Consistent marginals for a spin-½ Heisenberg strip with three sites, one triangle and one square per cell

Each cell n ∈ ℤ has spins aₙ, bₙ and cₙ of length ½ (ħ = 1), and

H = Σₙ [aₙ·bₙ + aₙ·cₙ + aₙ·bₙ₊₁ + bₙ·bₙ₊₁ + bₙ·cₙ₊₁ + cₙ·aₙ₊₂].

Bound the ground-state energy per cell, e, by requiring a cluster's density matrix to look translation invariant.

Gaps and percentages come from the printed, rounded numbers.

On the consecutive sites a₁, b₁, c₁, a₂, b₂, c₂, a₃ (written a₁…a₃), sharing each term equally among its copies gives

K = (1/2) (a₁·b₁ + a₂·b₂ + a₁·c₁ + a₂·c₂) + a₁·b₂ + b₁·b₂ + b₁·c₂ + c₁·a₃,

whose translates add up to H. The sectors of K begin at −2.4973 for total spin ½ (14 multiplets), −1.639 for 3/2 (14), −0.437 for 5/2 (6) and 1.5 for 7/2 (1). So e ≥ −2.498 (bounds are verified and rounded outwards). Averaged over translations, the true state has the same reduced density matrix (marginal) on a₁…a₂ and a₂…a₃, and minimizing ⟨K⟩ under that condition raises the bound to −2.25. To see what matters, each row below requires one more operator to have the same mean on all its copies in the cluster. Each was picked for its gain and simplicity, from up to 13 tried at that step.

operator | copies' means in the previous optimal density matrix | e ≥ | part of the full gain so far
aₙ·bₙ | 0.14, −0.34 | −2.339 | 64%
bₙ·aₙ₊₁ | 0.18, −0.13 | −2.25 | 100%

The multipliers of these conditions add terms that cancel between translates. Rounded, they give the certificate

K′ = a₁·b₁ + 0.5 a₁·c₁ + 0.5 a₂·c₂ + a₁·b₂ + b₁·b₂ + b₁·c₂ + c₁·a₃ + 0.5 b₁·a₂ − 0.5 b₂·a₃.

The sectors of K′ begin at −2.25 for total spin ½, −1.837 for 3/2, −0.745 for 5/2 and 1.5 for 7/2. So e ≥ −2.25.

Matrix-product states of bond dimension χ give e ≤ −1.293 (χ = 2), −1.501 (χ = 4), −1.594 (χ = 8), −1.612 (χ = 16) and −1.621 (χ = 32). The best product state found has −1.031, so the correlation energy is about 0.590. The table's three lower bounds impose no condition, equal means for the terms of H, and equal marginals. The gap from the third to −1.621 is given relative to the correlation energy.

best cluster tried of each length | states | no condition | terms of H | marginals | gap | time
a₁…a₃ | 128 | −2.498 | −2.330 | −2.25 | 107% | 0.1 s
a₁…b₃ | 256 | −2.347 | −2.327 | −2.25001 | 107% | 0.2 s
b₁…a₄ | 512 | −2.23201 | −1.942 | −1.808 | 32% | 0.1 s
b₁…b₄ | 1024 | −2.020 | −1.865 | −1.733 | 19% | 0.3 s
a₁…b₄ | 2048 | −1.877 | −1.770 | −1.702 | 14% | 2 s
a₁…c₄ | 4096 | −1.833 | −1.749 | −1.692 | 12% | 10 s

Hence −1.692 ≤ e ≤ −1.621. The lower bound comes from the marginals on a₁…c₄, by a separate certificate that is not printed. On a₁…c₄, operators outside H close 45% of the gap left at −1.749.

uncertified mean | optimum on 7 spins | on 12 | trial state
aₙ·bₙ | 0.000 | −0.330 | −0.331
aₙ·cₙ | 0.000 | −0.459 | −0.410
aₙ·bₙ₊₁ | −0.750 | 0.164 | 0.116
bₙ·bₙ₊₁ | 0.000 | −0.366 | −0.307
bₙ·cₙ₊₁ | −0.750 | −0.303 | −0.349
cₙ·aₙ₊₂ | −0.750 | −0.397 | −0.341
bₙ·aₙ₊₁ | 0.000 | 0.176 | 0.195

The optimum has entropy 1.00 bits on a₁…a₃ but 4.00 on a₁…a₂, a drop that no translation-invariant state can have. On a₁…c₄ the drop is 1.9 bits.